Exactly solvable pieces for the spin-3/2 Heisenberg model on the tetragonal lattice, J = (1, 2/3)

Spins 3/2 sit on the infinite tetragonal lattice (square layers in a simple stack). Its 3D cell has one site (A), and A(1,0,0) is A shifted by (1,0,0) cells. Each cell's three bonds form two symmetry classes:
class 1, J₁ = 1: A–A(1,0,0), A–A(0,1,0) (in a layer, making sheets)
class 2, J₂ = 2/3: A–A(0,0,1) (between layers, making chains)
H = Σ J Sᵢ·Sⱼ counts each bond once, with ħ = 1. Bound the ground-state energy per site, e.

Decimal bounds are rounded outwards (lower ones down, upper ones up). Gaps and percentages come from the printed numbers.

Let cₖ be the mean of ⟨S·S⟩ over class k. The classes have 2 and 1 bonds per site, so e = 2c₁ + (2/3)c₂. An operator inequality on a small piece, averaged over its symmetry copies, constrains c₁ and c₂ in any state. Minimizing e under such constraints gives a lower bound. A piece's sites are numbered as listed, and a sum of spins shares its letter with its quantum number.

Single bonds allow −15/4 ≤ c₁, c₂ ≤ 9/4, so e ≥ −10, with the optimum c = (−15/4, −15/4).

Stars.
(a) On the four-arm star {A, A(1,0,0), A(−1,0,0), A(0,1,0), A(0,−1,0)}, K = S₂+S₃+S₄+S₅ and T = S₁+K give S₁·K = (1/2)T(T+1) − (1/2)K(K+1) − 15/8, with minimum −21/2 at (K, T) = (6, 9/2) (next −9 at (5, 7/2), then −15/2 at (4, 5/2)). Its four bonds of class 1 give 4c₁ ≥ −21/2, which the last optimum's −15 violates.
(b) On the six-arm star {A, A(1,0,0), A(−1,0,0), A(0,1,0), A(0,−1,0), A(0,0,1), A(0,0,−1)}, K = S₂+…+S₇ and T = S₁+K give S₁·K = (1/2)T(T+1) − (1/2)K(K+1) − 15/8, with minimum −15 at (K, T) = (9, 15/2) (next −27/2 at (8, 13/2), then −12 at (7, 11/2)). Its bonds 1–2, 1–3, 1–4, 1–5 (class 1) and 1–6, 1–7 (class 2) give 4c₁ + 2c₂ ≥ −15, which the last optimum's −45/2 violates.
By (a) and (b), e = (1/6)(4c₁) + (1/3)(4c₁ + 2c₂) ≥ −7/4 − 5 = −27/4, now at c = (−21/8, −9/4).

Complete multipartite pieces.
(c) On the square {A, A(1,1,0), A(1,0,0), A(0,1,0)} (opposite corners first), K = S₁+S₂, L = S₃+S₄ and T = K+L give K·L = (1/2)T(T+1) − (1/2)L(L+1) − (1/2)K(K+1), with minimum −12 at (K, L, T) = (3, 3, 0) (next −11 at (3, 3, 1)). Its four bonds of class 1 give 4c₁ ≥ −12, which the last optimum's −21/2 satisfies.
They gain nothing, as c = (−21/8, −9/4) still satisfies both inequalities kept for these pieces. The other is 2c₁ + 2c₂ ≥ −12, from equal weights on the square {A, A(1,0,1), A(1,0,0), A(0,0,1)} (opposite corners first).

Trial states give upper bounds.
Put A up, reversing with each step along the first, second or third axis. Then 2 of 2 and 1 of 1 bonds are antiparallel, so c = (−9/4, −9/4) and e ≤ −6.
On each antiparallel bond, with i up and j down, now apply exp(−2iθ SˣᵢSʸⱼ), and write s = sin θ, u = cos θ. These gates commute, and a partner of spin S shortens a site's mean spin by u^(2S). Summing 2S over a site's partners gives m = 18. With g = uᵐ⁻¹, a gated bond's ⟨S·S⟩ is multiplied by gᵢgⱼ + s(gᵢ + gⱼ):
  c₁ = −(9/4)u³⁴ − (9/2)su¹⁷
  c₂ = −(9/4)u³⁴ − (9/2)su¹⁷
At s = 0.06, c ≈ (−2.37804, −2.37804) and e ≤ −6.3414.

Each row keeps the pieces above it, except in the last column. Gaps run from the exact fractions above to the −6.3414 of the gated state, relative to its magnitude.
pieces added | inequalities kept for these pieces (the strongest for each left side) | e ≥ | gap | e ≥ from these and single bonds
single bonds | 4 | −10.0000 | 58% | −10.0000
stars | 6 | −6.7500 | 6.4% | −6.7500
complete multipartite pieces | 2 | −6.7500 | 6.4% | −8.0000
The last column also rests on:
  for complete multipartite pieces, e = (1/3)(4c₁) + (1/3)(2c₁ + 2c₂) ≥ −4 − 4 = −8
Of the inequalities kept in all rows together, four aren't printed above, as no bound in the table needs them.

So −6.7500 ≤ e ≤ −6.3414. The gated state leaves slack 0.9878 in (a) and 0.7318 in (b). Multiplied by 1/6 and 1/3, that is 40% and 60% of the gap of 0.4086. With e ≤ −6.3414, single bonds and the lettered inequalities force −2.625 ≤ c₁ ≤ −2.012; −3.476 ≤ c₂ ≤ −1.637.

Varying J₂ alone also uses:
  2c₁ + 2c₂ ≥ −21/2, from equal weights on the four-arm star {A, A(1,0,0), A(−1,0,0), A(0,0,1), A(0,0,−1)}
The bound is then a broken line:
J₂ | optimal c | e ≥
0 to 1 | (−21/8, −9/4) | −21/4 − (9/4)J₂
1 to 2 | (−9/4, −3) | −9/2 − 3J₂